Spectral gap of a quantum graph with 14 vertices and 15 wires

The wires are BF, CE, EF, EH, HM, IJ of length 1; AB, BC, CD, DG, DK, FL, GH, GI, IN of length 2. The Hamiltonian is −d²/dx², with ψ continuous and outgoing slopes that add up to zero at each vertex, so λ₁ = 0. Bound the gap λ₂. How far does it rise when two vertices are merged?

Bounds are rounded outwards (lower ones down, upper ones up). Percentages and ratios come from the printed bounds.

Cutting AB, DK, FL, GI, HM, IJ or IN disconnects the graph, so rearrangement compares it only with an interval of the same length 24 (Nicaise): λ₂ ≥ π²/576 ≥ 0.0171.

From above, take ψ linear on each wire, with A = −6, B = −5, C = −3, D = 0, E = −3, F = −5, G = 3, H = −1, I = 9, J = 10, K = 0, L = −6, M = −1, N = 11.

wire | ℓ | ∫ψ′² | ∫ψ | ∫ψ²
AB | 2 | 1/2 | −11 | 182/3
BC | 2 | 2 | −8 | 98/3
BF | 1 | 0 | −5 | 25
CD | 2 | 9/2 | −3 | 6
CE | 1 | 0 | −3 | 9
DG | 2 | 9/2 | 3 | 6
DK | 2 | 0 | 0 | 0
EF | 1 | 4 | −4 | 49/3
EH | 1 | 4 | −2 | 13/3
FL | 2 | 1/2 | −11 | 182/3
GH | 2 | 8 | 2 | 14/3
GI | 2 | 18 | 12 | 78
HM | 1 | 0 | −1 | 1
IJ | 1 | 1 | 19/2 | 271/3
IN | 2 | 2 | 20 | 602/3
all | 24 | 49 | −3/2 | 1786/3

With its mean removed, λ₂ ≤ 49/(1786/3 − (−3/2)²/24) = 4704/57143 ≤ 0.08232.

On all such functions, ∫ψ′² − 0.078∫ψ² has the diagonal (0.448, 1.87, 1.87, 1.344, 2.922, 2.396, 1.344, 2.396, 1.87, 0.974, 0.448, 0.448, 0.974, 0.448) and the off-diagonals −1.013 for ℓ = 1 and −0.526 for ℓ = 2. Of its pivots 0.448, 1.25, 1.65, 1.18, 2.21, 0.673, 1.07, 0.906, 1.47, 0.276, −0.261, 0.733, 0.787, 0.015, one is negative, so these functions' gap exceeds 0.078. The rest of a general ψ vanishes at the vertices, adds its energy without a cross term, and costs at least π²/4. By Cauchy–Schwarz, 1/λ₂ ≤ 1/0.078 + 4/π², so λ₂ ≥ 0.07560. Dividing the wires into equal elements, the same two arguments give:

length | nodes | lower | upper | width/upper | time
1 | 23 | 0.07911 | 0.07976 | 0.81% | 1 ms
1/2 | 47 | 0.07920 | 0.07937 | 0.21% | 2 ms
1/4 | 95 | 0.079222 | 0.079263 | 0.052% | 5 ms
1/8 | 191 | 0.0792280 | 0.0792380 | 0.013% | 20 ms

On a wire of length ℓ, a solution of energy k² is fixed by its end values, which allows an exact count. The number of levels below k² is Σ⌊kℓ/π⌋ plus the number of negative Gaussian pivots of the vertex matrix with diagonal Σ cot kℓ and off-diagonals −1/sin kℓ.

Here every kℓ is below π, so only the pivots count.

k | pivots, A to N | count
0.28147 | 1.58, 4.41, 5.83, 4.15, 7.83, 2.31, 3.75, 3.02, 5.13, 0.931, −1.29, 2.30, 2.71, 8.3×10⁻⁵ | 1
0.28148 | 1.58, 4.41, 5.83, 4.15, 7.83, 2.31, 3.75, 3.02, 5.13, 0.931, −1.29, 2.30, 2.71, −2.3×10⁻⁵ | 2

The count alone gives 0.0792253 ≤ λ₂ ≤ 0.0792310, and its lower bound is 4.6 times the first one. The elements' best lower bound is sharper, so in all 0.0792280 ≤ λ₂ ≤ 0.0792310.

Merging is one constraint, so the new gap lies between λ₂ and λ₃. The same count gives λ₃ ≤ 0.1868, and is repeated for seven of the 91 pairs, starting where the trial ψ differs most.

merged | trial ψ at its vertices | new λ₂ ≥ | new λ₂ ≤ | change of midpoint
A with N | −6, 11 | 0.18673 | 0.18674 | +136%
F with I | −5, 9 | 0.18664 | 0.18665 | +136%
I with M | 9, −1 | 0.12850 | 0.12851 | +62%
D with L | 0, −6 | 0.088641 | 0.088642 | +12%
B with M | −5, −1 | 0.087444 | 0.087445 | +10%
E with L | −3, −6 | 0.082382 | 0.082383 | +4.0%
B with L | −5, −6 | 0.079314 | 0.079315 | +0.11%

Among these, the largest rise is 136%, for A with N.